Random springs in a harmonic simple cubic lattice: the zero-point energy

Atoms of mass 1 on the infinite simple cubic lattice have one displacement x each. A site has 6 neighbours. A bond costs ½K(x_i − x_j)², with K = 1. Independently, with probability 1/4, each bond has its stiffness multiplied by 1/9.
Bound the quantum ground-state energy per atom, e, with ħ = 1.

Bounds and ranges, including those in percent, are rounded outwards (lower ends down, upper ends up). Gaps and other percentages come from the printed bounds.

Let ξ = 1 or 1/9 be the factor on a bond's stiffness, so that ξ_k = ⟨ξᵏ⟩ = 7/9, 61/81, 547/729, 4921/6561, 44287/59049. With D the force-constant matrix in mass-weighted coordinates, e = ½ tr √D per atom. This is 1.19376 to 1.19381 if every ξ = 1, and 0.39792 to 0.39794 if every ξ = 1/9. It is jointly concave in the ξ's and, as a trace norm, jointly convex in their square roots. By Jensen's inequality, the uniform crystal with ξ = 7/9 gives e ≤ 1.0529, and that with ξ = 25/36 = ⟨√ξ⟩² gives e ≥ 0.9948. The latter is also the energy of two pure domains, up to rounding.

At most μ₀ = 1 mode per atom can have ω > 0. The moments μ_k = tr Dᵏ per atom are sums over closed walks on the springs. Staying on one has the weight K(1/m_i + 1/m_j), and stepping to another at the same atom ±K/m. Using one bond j times brings a factor ξ_j:
μ₁ = 6ξ₁ = 14/3
μ₂ = 12ξ₂ + 30ξ₁² = 734/27
μ₃ = 24ξ₃ + 180ξ₁ξ₂ + 120ξ₁³ = 14572/81
μ₄ = 48ξ₄ + 480ξ₁ξ₃ + 270ξ₂² + 1500ξ₁²ξ₂ + 384ξ₁⁴ = 942698/729
μ₅ = 96ξ₅ + 1200ξ₁ξ₄ + 1500ξ₂ξ₃ + 5100ξ₁²ξ₃ + 5700ξ₁ξ₂² + 8640ξ₁³ξ₂ + 1200ξ₁⁵ = 64638308/6561

Now 2e sums ω over the modes, and μ_k sums ω²ᵏ. By Hölder's inequality, e ≤ ½√(μ₀μ₁) ≤ 1.0802 and e ≥ ½√(μ₁³/μ₂) ≥ 0.9667. Polynomials that are nonnegative for ω ≥ 0 and have no odd power beyond ω, summed over the modes, do better:
(ω − 1.5)²(ω − 2.5)²(ω² + 8ω + 19.75) = ω⁶ − 20.75ω⁴ + 238.1875ω² − 480ω + 277.734375 ≥ 0, so 960e ≤ 277.734375μ₀ + 238.1875μ₁ − 20.75μ₂ + μ₃, or e ≤ 1.0470.
ω(ω − 2)²(ω − 3)²(31ω³ + 310ω² + 1111ω + 1500) = 31ω⁸ − 842ω⁶ + 8623ω⁴ − 50004ω² + 54000ω ≥ 0, so 108000e ≥ 50004μ₁ − 8623μ₂ + 842μ₃ − 31μ₄, or e ≥ 1.0215.

Such polynomials with n double roots need the moments up to μ_2n, and the best roots are Gauss nodes. The moments are exact, from an expansion in the fluctuations of ξ with the listed number of terms.
n | μ_2n/μ_(2n−1) | terms | e ≥ | e ≤ | gap/upper bound | seconds from n − 1 to n
2 | 7.19 | 262 | 1.0240 | 1.0457 | 2.1% | 0.004
3 | 7.96 | 3290 | 1.0352 | 1.0419 | 0.64% | 0.02
4 | 8.45 | 39965 | 1.03836 | 1.04105 | 0.26% | 0.2
5 | 8.79 | 477243 | 1.03947 | 1.04077 | 0.12% | 3
In all, 1.03947 ≤ e ≤ 1.04077.

The random mixture lies 4.4% to 4.7% above two pure domains. At other probabilities, with n = 4:
probability | μ₁ | μ₂ | e ≥ | e ≤ | excess over domains
0.1 | 82/15 | 4822/135 | 1.13308 | 1.13530 | 1.6% to 1.9%
0.5 | 10/3 | 46/3 | 0.8596 | 0.8640 | 8.0% to 8.6%
0.75 | 2 | 58/9 | 0.6466 | 0.6528 | 8.3% to 9.4%
0.9 | 1.2 | 38/15 | 0.5000 | 0.5058 | 4.7% to 6.0%